A lower bound from overlapping impurity models for as-indacene in the Hubbard model

The molecule is C₁₂H₈, with the SMILES C1=CC2=CC=C3C=CC=C3C2=C1. Its 12 carbons, numbered in that order, have one π orbital each, and the 14 bonds are 1–2–…–12, 1–12, 3–11 and 6–10. The Hamiltonian is H = −t Σ hᵢⱼ + U Σ nᵢ↑nᵢ↓, where hᵢⱼ = Σσ (c†ᵢσ cⱼσ + h.c.) hops along a bond. Here t = 1 and U = 1.5, so energies are in units of t.

We bound E₀, the lowest energy of this finite lattice model with 12 π electrons, by writing H as small impurity models plus free electrons.

Bounds are rounded outwards (lower ones down, upper ones up). Gaps and their percentages come from the printed numbers.

The Hückel levels are −2.461, −1.938, −1.414, −1, −0.832, −0.305, −0.239, 1, 1.414, 1.700, 1.756 and 2.319, so 12 free electrons close a shell below a gap of 0.066. The best determinant found, which breaks spin symmetry with |n↑ − n↓| up to 0.38, gives −11.519 and a Lanczos vector of spin 0 over 853,776 determinants gives E₀ ≤ −11.907. The difference, 0.388, serves as the correlation energy.

Let P be the spin-summed density matrix of free electrons at a temperature τ. For τ = 0.5, the best of seven tried for single atoms, the chemical potential is −0.07 and the occupations, each rounded from its full value, are 1.98, 1.95, 1.87, 1.73, 1.64, 1.23, 1.16, 0.21, 0.10, 0.06, 0.05 and 0.02. In P, atom i is tied to just one other orbital, its bath fᵢ ∝ Σ Pᵢⱼcⱼ over j ≠ i. Since 1.5n↑n↓ = 0.75(n − 1)² + 0.75(n − 1), we take from H, for each atom, the two-orbital piece 0.75(nᵢ − 1)² − vΣσ(c†ᵢσfᵢσ + h.c.) + a(nᵢ − 1) + b(Σσ f†ᵢσfᵢσ − 1), with fᵢ normalized. What remains has no interaction, and the lowest energies of all the parts add up to a lower bound, although the fᵢ overlap. A piece's lowest energy is taken over all electron numbers. Below, fᵢ is row i of 100P, rounded and without its smallest entries, for the first of the equivalent atoms; v, a and b are tuned; and the slack is the piece's mean in the symmetry-averaged trial state less its bound.

atoms | fᵢ ∝ | v | a | b | energy ≥ | slack
1, 8 | 57c₂ + 56c₁₂ − 8c₄ − 7c₁₀ − 6c₃ − 6c₁₁ | 0.45 | 0.33 | 0.4 | −0.6012 | 0.062
2, 7 | 57c₁ + 50c₃ − 8c₁₁ − 7c₅ − 6c₁₂ − 5c₁₀ | 0.43 | 0.38 | 0.37 | −0.5673 | 0.091
3, 6 | 51c₄ + 50c₂ + 45c₁₁ − 12c₆ − 7c₁₂ − 6c₁ − 4c₉ | 0.5 | 0.38 | 0.46 | −0.6948 | 0.063
4, 5 | 59c₅ + 51c₃ − 13c₁₀ − 8c₁ − 7c₇ − 6c₁₂ | 0.39 | 0.36 | 0.32 | −0.4924 | 0.066
9, 12 | 56c₈ + 51c₁₀ − 7c₆ − 7c₁₂ − 6c₅ − 6c₇ − 4c₃ | 0.44 | 0.37 | 0.38 | −0.5816 | 0.086
10, 11 | 51c₉ + 47c₁₁ + 45c₆ − 13c₄ − 8c₇ − 7c₁ − 6c₈ − 5c₂ | 0.47 | 0.36 | 0.43 | −0.6437 | 0.079

The 12 pieces add up to at least −7.162. H's one-body matrix less theirs has eigenvalues e = −2.313, −1.793, −1.282, −0.875, −0.738, −0.440, −0.438, −0.437 (twice), −0.343, −0.224 and 0.242, and the remainder is Σ e(n − 1) over those orbitals. With 12 electrons Σ e(n − 1) is at least −5.804, so E₀ ≥ −5.804 − 7.162 = −12.966. The 12 pieces' slacks add up to 0.894, which is 84% of the 1.059 between this and the upper bound.

With P unrounded, τ sets how far the baths reach. A piece can also be a bond with its baths (orthogonalized to it and each other), any one-body terms and tuned shares of U. Each bound is found and verified in about 0.1 s for atoms and 0.7 s for bonds, and gaps are shares of the correlation energy.

τ | neighbours' share of Σ Pᵢⱼ², i ≠ j | E₀ ≥ from 12 atoms | gap | E₀ ≥ from 14 bonds | gap
0.1 | 91% | −13.212 | 336% | −12.518 | 157%
0.2 | 92% | −13.068 | 299% | −12.500 | 153%
0.3 | 94% | −12.959 | 271% | −12.470 | 145%
0.5 | 96% | −12.939 | 266% | −12.448 | 139%
0.7 | 98% | −13.022 | 287% | −12.450 | 140%
1 | 99% | −13.171 | 326% | −12.472 | 146%
2 | 99.9% | −13.374 | 378% | −12.510 | 155%

At τ = 0.5, the 20 connected triples with their baths (up to six orbitals, 33 s) give E₀ ≥ −12.140, a gap of 60%. Without baths, the bounds and gaps are −15.818 (1008%) for atoms, −14.885 (768%) for bonds, −13.678 (456%) for triples and −12.924 (262%) for connected sets of four. At best, −12.140 ≤ E₀ ≤ −11.907. At other U, the best of those temperatures give:

U | best determinant | E₀ ≤ | τ | E₀ ≥ from atoms | gap | τ | E₀ ≥ from bonds | gap
0.5 | −14.394 | −14.448 | 0.3 | −14.862 | 767% | 0.5 | −14.645 | 365%
1 | −12.941 | −13.121 | 0.5 | −13.875 | 419% | 0.5 | −13.495 | 208%
2 | −10.135 | −10.802 | 0.5 | −12.129 | 199% | 0.7 | −11.482 | 102%
4 | −5.862 | −7.424 | 0.7 | −9.653 | 143% | 1 | −8.428 | 64%
8 | −2.984 | −4.202 | 2 | −6.274 | 170% | 2 | −4.990 | 65%